Heat-bath dynamics of a lattice gas with excluded distances

Each site of an infinite chain is empty (0) or holds a particle (1). There may be no pair of particles at distance 2. A configuration's weight has a factor 4 for each particle and 3 for each pair of particles at distance 1. At rate 1 each site is redrawn given all the others. Bound the generator's gap Δ in equilibrium.

All bounds are rounded outwards (lower ones down, upper ones up). The percentage width comes from the printed bounds, as does the factor after “at least”, which is rounded down.

Minus the generator is H = Σhᵢ, with projectors hᵢ = 1 − (conditional average over site i). In each context, with a dot for that site, the odds of 0:1 are
1:4 in 00·00
1:12 in 00·10 01·00
Elsewhere its value is forced.
The moves connect all fillings of 3 or more sites, so only constants are invariant.

Path coupling gives Δ ≥ κ if a one-site difference between two copies always heals faster, by κ, than it spreads. It spreads to a neighbour at the difference of that neighbour's two flip rates. The worst contexts, one for each net rate:
context | healing rate | spreading rates at offsets −2,−1,1,2 | net
1000·0001 | 1 | 0, 8/65, 8/65, 0 | 49/65
0000·0011 | 1 | 4/5, 8/65, 0, 0 | 1/13
0000·0001 | 1 | 4/5, 8/65, 8/65, 0 | −3/65
0000·0000 | 1 | 4/5, 8/65, 8/65, 4/5 | −11/13
0001·0010 | 1 | 12/13, 8/65, 0, 12/13 | −63/65
So it fails.

H² is H plus anticommutators, and only nearby ones can be negative. They obey {hᵢ,hⱼ} ≥ −c(hᵢ + hⱼ), with c the largest canonical correlation below 1 between the two sites, given the rest. The leading cases at each distance, one for each nonzero value:
context | joint weights | c²
00··00 | [[1,4], [4,48]] | 32²/(5·52·5·52) = 64/4225
00·0·00 | [[1,4], [4,0]] | 16²/(5·4·5·4) = 16/25
00·0·10 | [[1,12], [4,0]] | 48²/(13·4·5·12) = 48/65
00·1·00 | [[1,12], [12,0]] | 144²/(13·12·13·12) = 144/169
So c ≤ 8/65 and 12/13 at distances 1 and 2: H² ≥ (1 − 2Σc)H has coefficient −71/65 and fails.

The transfer matrix on 00, 01, 10, 11 is [[1,4,0,0], [0,0,1,12], [1,0,0,0], [0,0,1,0]]. From x⁴ − x³ − 4x − 48 = 0 its top eigenvalue is 3.075, with left vector (1, 1.301, 2.075, 5.078) and right (1, 0.5187, 0.3252, 0.1058). Unrounded, these give P(000) = 0.113, P(001) = 0.234, P(010) = 0.0477, P(011) = 0.186, P(100) = 0.234, P(110) = 0.186, which add up to 1 before rounding.

Upper bounds. A test function Σₓe^(ikx)uₓ gives Δ ≤ f/S, its Dirichlet form over its variance, per site. Below, [w] is 1 where the string w occurs and 0 elsewhere. For u = [0] at k = π/2, f sums probability × rate × |change|² over one direction of each move that contributes: (1→0)1 0.186 × 1/13 × 1; 0(1→0)0 0.0477 × 1/5 × 1; 1(1→0) 0.186 × 1/13 × 1. S is the Fourier sum of the covariances at all distances, and both come from unrounded values. The best few distinct bounds from each length of string, with k the best multiple of π/2 or π/3 for each u:
u | mean | covariance at distance 0, 1, … | k | S | f | Δ ≤
[0] | 0.580 | 0.244, 0.00982, −0.176 | π/2 | 1.44 | 0.0382 | 0.0266
[00] | 0.346 | 0.226, −0.00734, −0.0834 | π/2 | 0.939 | 0.0477 | 0.0508
[01] | 0.234 | 0.179, −0.0546, −0.0546 | π/2 | 0.748 | 0.0382 | 0.0511
[001] | 0.234 | 0.179, −0.0546, −0.0546 | π/2 | 0.748 | 0.0382 | 0.0511
[011] | 0.186 | 0.151, −0.0346, −0.0346 | π/2 | 0.557 | 0.0286 | 0.0514
[0011] | 0.186 | 0.151, −0.0346, −0.0346, −0.0346 | π/2 | 0.557 | 0.0286 | 0.0514
Optimizing u on 3, 4, 5, 7, 9 sites (2, 3, 6, 15, 40 parameters, 0.04 s) gives Δ ≤ 0.0254, 0.0253, 0.0149, 0.0147, 0.0147 at k = 23π/48.

Lower bounds. Let εₘ be the least nonzero level of m consecutive terms with the worst fixed boundary. Terms more than 2 apart commute, so their products are ≥ 0, and ‖h‖ ≤ 1. Squaring the block and adding its translates, as Knabe did, then gives Δ ≥ (mεₘ − 2²)/(m − 2), which no length below makes positive. A semidefinite program also finds a γ for which H² − γH splits into positive m-term pieces and positive distant products, so Δ ≥ γ.
m | largest matrix | εₘ ≥ | that boundary | unknowns in the program | γ | seconds
3 | 6 | 1/13 | 01…10 | 12 | fails (≈ −0.83) | 0.02
4 | 9 | 0.0792 | 00…00 | 43 | fails (≈ −0.81) | 0.03
5 | 15 | 0.0595 | 00…10 | 130 | fails (≈ −0.11) | 0.04
6 | 25 | 0.0542 | 00…00 | 371 | fails (≈ −0.11) | 0.06
7 | 40 | 0.0471 | 00…00 | 1020 | 0.00682 | 0.4
8 | 64 | 0.0449 | 00…00 | 2754 | 0.0120 | 4
9 | 104 | 0.0386 | 00…00 | 7344 | 0.0128 | 51

So 0.0128 ≤ Δ ≤ 0.0147, a width of 13% of the upper bound. The level ε₉ exceeds Δ by a factor of at least 2.6.